The order of the low levels of LiHe₂H⁶⁺ (line, R = 2 bohr)

Two electrons move in the continuum around fixed nuclei: Li, H, He(1) and He(2) lie on a line in that order, with spacing R, where R = 2. In atomic units Ĥ = h₁ + h₂ + 1/r₁₂, with h = −∇²/2 − 3/r_Li − 1/r_H − 2/r_He(1) − 2/r_He(2). Energies omit the nuclear repulsion, 2/2 + 3/2 + 4/2 + 2/4 + 6/4 + 6/6 = 7.5. The point group is C∞v, of whose rotations about the z axis only multiples of 45° are used to sort the states. Levels are numbered 1¹Σ⁺, 2¹Σ⁺, … in each sector. How much of their order can be proved?

Bounds are rounded outwards (lower ones down, upper ones up). Gaps come from the printed numbers.

The states of h below −1.92 are counted by the eigenvalues above 1 of its Birman–Schwinger kernel. Expanding that in 1540 Sturmians, with a bound on the rest, shows that eigenvalue number 14 is at most 0.992, so there are only 13: 7×σ + 3×π. Gaussian orbitals |i⟩ approximate those, and 6×σ + 2×π more allow for correlation. Bounds on their residuals prove h ≥ Σ eᵢ|i⟩⟨i| − 1.92(1 − P), where P projects on all 23. These are the main ones used below, with their radius about the centre of charge, their mean inverse distance from each kind of centre (which shows where they sit) and their e:

orbital | √⟨r²⟩ | ⟨1/r_Li⟩ | ⟨1/r_H⟩ | ⟨1/r_He(1)⟩ | ⟨1/r_He(2)⟩ | e
1σ | 2.79 | 3.00 | 0.51 | 0.25 | 0.17 | −5.848
2σ | 1.73 | 0.24 | 0.49 | 1.86 | 0.63 | −4.303
3σ | 3.08 | 0.19 | 0.33 | 0.69 | 1.85 | −3.717
4σ | 1.64 | 0.58 | 1.24 | 0.55 | 0.31 | −3.259
1π | 2.4 | 0.52 | 0.54 | 0.44 | 0.27 | −2.511

Without repulsion a configuration has its bare energy, the sum of its e. A state with an electron outside P is only known to lie above −5.848 − 1.92 = −7.768, a ceiling on every bound from these orbitals. Bazley's projection restores part of the repulsion: by Cauchy–Schwarz, 1/r₁₂ is at least the operator that is (Q r₁₂ Q)⁻¹ on a set Q of configurations and 0 elsewhere, so that replacement lowers every level. Here Q holds all 529 products, and the true Ĥ in the same space gives upper bounds (21 s). Each gap is relative to the level's distance below the one-electron ion at −5.839.

level | leading configuration (uncertified) | its bare energy | lower | upper | gap
1¹Σ⁺ | (1σ)² 94% | −5.848 − 5.848 = −11.696 | −10.148 | −9.956 | 4.7%
1³Σ⁺ | 1σ 2σ over 99% | −5.848 − 4.303 = −10.151 | −9.908 | −9.887 | 0.52%
2¹Σ⁺ | 1σ 2σ 97% | −5.848 − 4.303 = −10.151 | −9.908 | −9.885 | 0.57%
2³Σ⁺ | 1σ 3σ 99% | −5.848 − 3.717 = −9.565 | −9.378 | −9.352 | 0.74%
3¹Σ⁺ | 1σ 3σ 99% | −5.848 − 3.717 = −9.565 | −9.377 | −9.352 | 0.71%
3³Σ⁺ | 1σ 4σ 96% | −5.848 − 3.259 = −9.107 | −8.617 | −8.597 | 0.73%
4¹Σ⁺ | 1σ 4σ 93% | −5.848 − 3.259 = −9.107 | −8.585 | −8.553 | 1.2%
1³Π | 1σ 1π 58% | −5.848 − 2.511 = −8.359 | −8.044 | −8.029 | 0.68%
1¹Π | 1σ 1π 56% | −5.848 − 2.511 = −8.359 | −8.043 | −8.028 | 0.69%

The same calculation puts every other level at −7.768 or above, so exactly 4·1 + 1·2 + 3·3 + 1·6 = 21 states lie lower, counting each level's spin and spatial degeneracy. The proved order is 1¹Σ⁺ < {1³Σ⁺, 2¹Σ⁺} < {2³Σ⁺, 3¹Σ⁺} < 3³Σ⁺ < 4¹Σ⁺ < {1³Π, 1¹Π}, with overlapping enclosures in braces.

Separate Temple–Lehmann bounds with correlated Gaussians narrow 1¹Σ⁺ to [−9.97132, −9.971047], 1³Σ⁺ to [−9.887609, −9.887442], 2¹Σ⁺ to [−9.88689, −9.88632] and 1³Π to [−8.03292, −8.03049]. That sharpens the order to 1¹Σ⁺ < 1³Σ⁺ < 2¹Σ⁺ < {2³Σ⁺, 3¹Σ⁺} < 3³Σ⁺ < 4¹Σ⁺ < {1¹Π, 1³Π}.

Where one configuration makes up at least half of both a triplet and a singlet of the same symmetry, the best of these enclosures test Hund's rule. The means are those of the pure configuration in each spin:

configuration | levels | ⟨r₁₂⟩ | ⟨1/r₁₂⟩ | singlet − triplet | lower level
1σ 2σ | 1³Σ⁺, 2¹Σ⁺ | 4.22, 4.22 | 0.246, 0.246 | [0.000552, 0.001289] | triplet
1σ 3σ | 2³Σ⁺, 3¹Σ⁺ | 5.60, 5.60 | 0.190, 0.191 | [−0.025, 0.026] | undecided
1σ 4σ | 3³Σ⁺, 4¹Σ⁺ | 2.29, 2.25 | 0.523, 0.585 | [0.012, 0.064] | triplet
1σ 1π | 1³Π, 1¹Π | 2.72, 2.68 | 0.489, 0.537 | [−0.01251, 0.00492] | undecided